Bounds from concavity in the spinless t–V model on the zigzag ladder at n = 1/2

Spinless fermions move on an infinite one-dimensional lattice. The bonds are of two types:
  α (first neighbours): j–(j+1), with t = 1
  β (second neighbours): j–(j+2), with t = −1
Each site has four bonds.

  H = Σ_bonds [−t T_ij + V q_i q_j],

with T_ij = c†_i c_j + h.c. and q_i = n_i − ½. Here V = 3. There are n = 1/2 fermions per site, and e is the ground-state energy per site. Let x = −1 be the hopping on the β bonds. What do energy bounds at other values of x prove about w = ⟨∂H/∂x⟩ per site, in any ground state at x = −1?

Bounds on e and w are rounded outwards (lower ones down, upper ones up). Gaps come from the printed numbers.

Here w = −⟨T_ij on β bonds⟩, averaged over equivalent terms. The ground state at x = −1 is a trial state at any other x, so e(x) ≤ e(−1) + (x + 1)w. A lower bound at a larger x therefore limits w from below, and one at a smaller x from above.

Lower bounds come from Anderson's argument. In a symmetry-averaged state equivalent terms have equal means, so one cell of H − μ Σ q_i has the same mean as any cluster operator h with the same total coefficient for each type of term. That mean is at least the lowest level of h over all particle numbers. The coefficients are optimized on the sites 0 1 2 3 4 5, and then on 0 1 2 3 4 5 6 7 8 9 10 11 12, in 2 s a point. Upper bounds are from matrix-product states of bond dimension up to 56. The gap between the two is given relative to the energy that the upper bound gains over uncorrelated sites, filled at random. These have energy 0.

At x = −1, with sites numbered from 1 as listed, the coefficients on six sites, at μ = −0.54, round to
  h = −0.17(T_12 + T_56)/2 − 0.54(T_23 + T_45)/2 − 0.29 T_34 + 0.5(T_13 + T_46)/2 + 0.5(T_24 + T_35)/2 + 0.53(q_1 q_2 + q_5 q_6)/2 + 1.47(q_2 q_3 + q_4 q_5)/2 + q_3 q_4 + 1.11(q_1 q_3 + q_4 q_6)/2 + 1.89(q_2 q_4 + q_3 q_5)/2 + 0.22(q_1 + q_6)/2 − 0.02(q_2 + q_5)/2 + 0.34(q_3 + q_4)/2.
With 0, 1, 2, … fermions the lowest levels are about 1.23, −0.55, −1.315, −1.317, −1.311, −0.55, 1.77. The proved minimum gives e ≥ −1.3169 ≥ −1.317. A separate certificate, not shown, has less rounded coefficients, and its own minimum over all particle numbers gives −1.316.

At x = −2, the coefficients on six sites, at μ = −0.27, round to
  h = −0.08(T_12 + T_56)/2 − 0.63(T_23 + T_45)/2 − 0.29 T_34 + (T_13 + T_46)/2 + (T_24 + T_35)/2 + 0.41(q_1 q_2 + q_5 q_6)/2 + 1.49(q_2 q_3 + q_4 q_5)/2 + 1.1 q_3 q_4 + 1.17(q_1 q_3 + q_4 q_6)/2 + 1.83(q_2 q_4 + q_3 q_5)/2 + 0.15(q_1 + q_6)/2 − 0.09(q_2 + q_5)/2 + 0.21(q_3 + q_4)/2.
The levels are about 1.36, −0.67, −1.940, −1.941, −1.940, −0.95, 1.63. The proved minimum gives e ≥ −1.9410 = −1.941. A separate certificate with less rounded coefficients gives −1.939.

The table's other lower bounds, including all those on 13 sites, come from separate certificates that are not shown. Unless stated otherwise, what follows uses the better lower bound in each row.
x | lower bound, 6 sites | lower bound, 13 sites | upper bound | gap
−4 | −3.292 | −3.025 | – | –
−3 | −2.607 | −2.389 | – | –
−2 | −1.939 | −1.769 | −1.709 | 3.5%
−1.5 | −1.618 | −1.475 | – | –
−1 | −1.316 | −1.202 | −1.166 | 3.1%
−0.75 | −1.176 | −1.088 | – | –
−0.5 | −1.067 | −1.026 | −1.011 | 1.5%
−0.25 | −1.058 | −1.019 | – | –
0 | −1.056 | −1.017 | – | –

The chords from x = −1 are:
  to −4: w ≤ (−1.166 + 3.025)/3 ≤ 0.620
  to −3: w ≤ (−1.166 + 2.389)/2 ≤ 0.612
  to −2: w ≤ (−1.166 + 1.769) ≤ 0.603
  to −1.5: w ≤ (−1.166 + 1.475)/0.5 ≤ 0.618
  to −0.75: w ≥ (−1.088 + 1.166)/0.25 ≥ 0.312
  to −0.5: w ≥ (−1.026 + 1.166)/0.5 ≥ 0.280
  to −0.25: w ≥ (−1.019 + 1.166)/0.75 ≥ 0.196
  to 0: w ≥ (−1.017 + 1.166) ≥ 0.149
So 0.312 ≤ w ≤ 0.603, from x = −0.75 and −2. The trial state has 0.463 (uncertified). With six sites the range is 0.198 to 0.709. The short chord to −1.5 is not the best, and over so small a step the gap 0.036 amounts to 0.072 in w.

At x = −2 the best chords go to −1 and −4: w ≥ (−1.202 + 1.709) ≥ 0.507 and w ≤ (−1.709 + 3.025)/2 ≤ 0.658, against 0.583 in the trial state.
At x = −0.5 the best chords go to 0 and −0.75: w ≥ (−1.017 + 1.011)/0.5 ≥ −0.012 and w ≤ (−1.011 + 1.088)/0.25 ≤ 0.308, against 0.040 in the trial state.
Thus w falls by at least 0.199 from x = −2 to −0.5. Concavity also fills in the table: e(−0.875) is at least the average of −1.202 and −1.088, so at least −1.145, and at most −1.166 + 0.125 × (0.603) ≤ −1.090.